Sharing the kinetic energy among the terms of the potential −0.5/√r + ln r

In the continuum in three dimensions, H = −∇² + V(r) (ħ = 1, mass ½), with V(r) = −0.5/√r + ln r. Bound the lowest level E for ℓ = 0, ℓ = 2 and ℓ = 4 by splitting H into two one-term problems. Errors, in brackets, are relative to the kinetic energy.

Bounds are rounded outwards (lower ones down, upper ones up), and the scaled levels ε are rounded down. Errors come from the printed numbers.

Give each term a share x of T = −∇². The lowest level of a sum is at least the sum of the lowest levels, which by scaling are 0.5^(4/3) ε/x^(1/3) for −0.5/√r and [ε − ½ ln(1/x)] for ln r. Each ε is the level for coefficients of unit size. It depends on λ, where the centrifugal term is (λ² − ¼)/r². Validated node counts bound ε from below. The best shares make ⟨T⟩ equal in the pieces' own ground states. Next, λ²/r² can have its own shares y, so that a piece's kinetic part is proportional to x(−d²/dr² − 1/(4r²)) + yλ²/r², and its own λ is λ√(y/x). The best y make the pieces agree on ⟨1/r²⟩ too. Moments are uncertified, as is a piece's slack, which is its energy in the true state minus its lowest level. Errors are measured from the middle of the true level's interval.

For ℓ = 0, λ = 0.5, and the true level has 0.638184 < E < 0.638185, ⟨T⟩ ≈ 0.604 and ⟨1/r²⟩ ≈ 0.997. With ε = −0.438042 and 1.04433, equal shares give −0.2190 + 0.6978, or E ≥ 0.478 (27%), and ⟨T⟩ ≈ 0.146 and 1.00. Shares 0.172 and 0.828 give −0.312584 + 0.949959, or E ≥ 0.63737 (0.13%), with ⟨T⟩ ≈ 0.606 and 0.604, and ⟨1/r²⟩ ≈ 1.07 and 0.982. With both kinds of share:
term | x | y | own λ | ε | level | ⟨1/r²⟩ | share of slack
−0.5/√r | 0.15 | 0.2 | 0.57735 | −0.419085 | −0.313015 | 1.00 | 84%
ln r | 0.85 | 0.8 | 0.48507 | 1.03212 | 0.950861 | 0.998 | 16%
This sums to E ≥ 0.63784 (0.057%), so y removes 58% of the error. The radial function exp(−½(r/b)²) has ⟨H⟩ ≈ 1.5/b² − 0.511383/√b + 0.018245 + ln b. At b = 1.58 that is 0.6009 − 0.4068 + 0.4757, so E ≤ 0.670 (5.3%). The radial function exp(−½(r/b)^1.4) has ⟨H⟩ ≈ 0.716131/b² − 0.433867/√b + 0.365014 + ln b. At b = 1.09 that is 0.602753 − 0.415569 + 0.451192, so E ≤ 0.63838 (0.032%).

For ℓ = 2, λ = 2.5, and the true level has 1.7717911 < E < 1.7717912, ⟨T⟩ ≈ 0.561 and ⟨1/r²⟩ ≈ 0.0700. With ε = −0.221506 and 2.0133, equal shares give −0.1108 + 1.6667, or E ≥ 1.555 (39%), and ⟨T⟩ ≈ 0.0738 and 1.00. Shares 0.109 and 0.891 give −0.184022 + 1.955595, or E ≥ 1.77157 (0.039%), with ⟨T⟩ ≈ 0.563 and 0.561, and ⟨1/r²⟩ ≈ 0.0722 and 0.0698. With both kinds of share:
term | x | y | own λ | ε | level | ⟨1/r²⟩
−0.5/√r | 0.088 | 0.115 | 2.8579 | −0.206026 | −0.1838179 | 0.0701
ln r | 0.912 | 0.885 | 2.4627 | 2.00164 | 1.9555824 | 0.0700
This sums to E ≥ 1.771764 (0.0048%), so y removes 88% of the error. The radial function r² exp(−½(r/b)^1.4) has ⟨H⟩ ≈ 1.1996076/b² − 0.2962517/√b + 1.07579833 + ln b. At b = 1.46 that is 0.5627733 − 0.2451797 + 1.4542348, so E ≤ 1.771829 (0.0067%).

For ℓ = 4, λ = 4.5, and the true level has 2.30915425 < E < 2.30915426, ⟨T⟩ ≈ 0.548 and ⟨1/r²⟩ ≈ 0.0234. With ε = −0.159171 and 2.49711, equal shares give −0.0796 + 2.1505, or E ≥ 2.070 (44%), and ⟨T⟩ ≈ 0.0531 and 1.00. Shares 0.0868 and 0.9132 give −0.142665 + 2.451710, or E ≥ 2.30904 (0.021%), with ⟨T⟩ ≈ 0.548 and 0.548, and ⟨1/r²⟩ ≈ 0.0238 and 0.0233. With both kinds of share:
term | x | y | own λ | ε | level | ⟨1/r²⟩
−0.5/√r | 0.068 | 0.0897 | 5.1684 | −0.14666 | −0.14259426 | 0.0234
ln r | 0.932 | 0.9103 | 4.4473 | 2.48695 | 2.45173877 | 0.0234
This sums to E ≥ 2.3091445 (0.0018%), so y removes 91% of the error. The radial function r⁴ exp(−½(r/b)^1.4) has ⟨H⟩ ≈ 1.5668685/b² − 0.2472482/√b + 1.42602784 + ln b. At b = 1.69 that is 0.5486042 − 0.1901909 + 1.9507564, so E ≤ 2.309170 (0.0029%).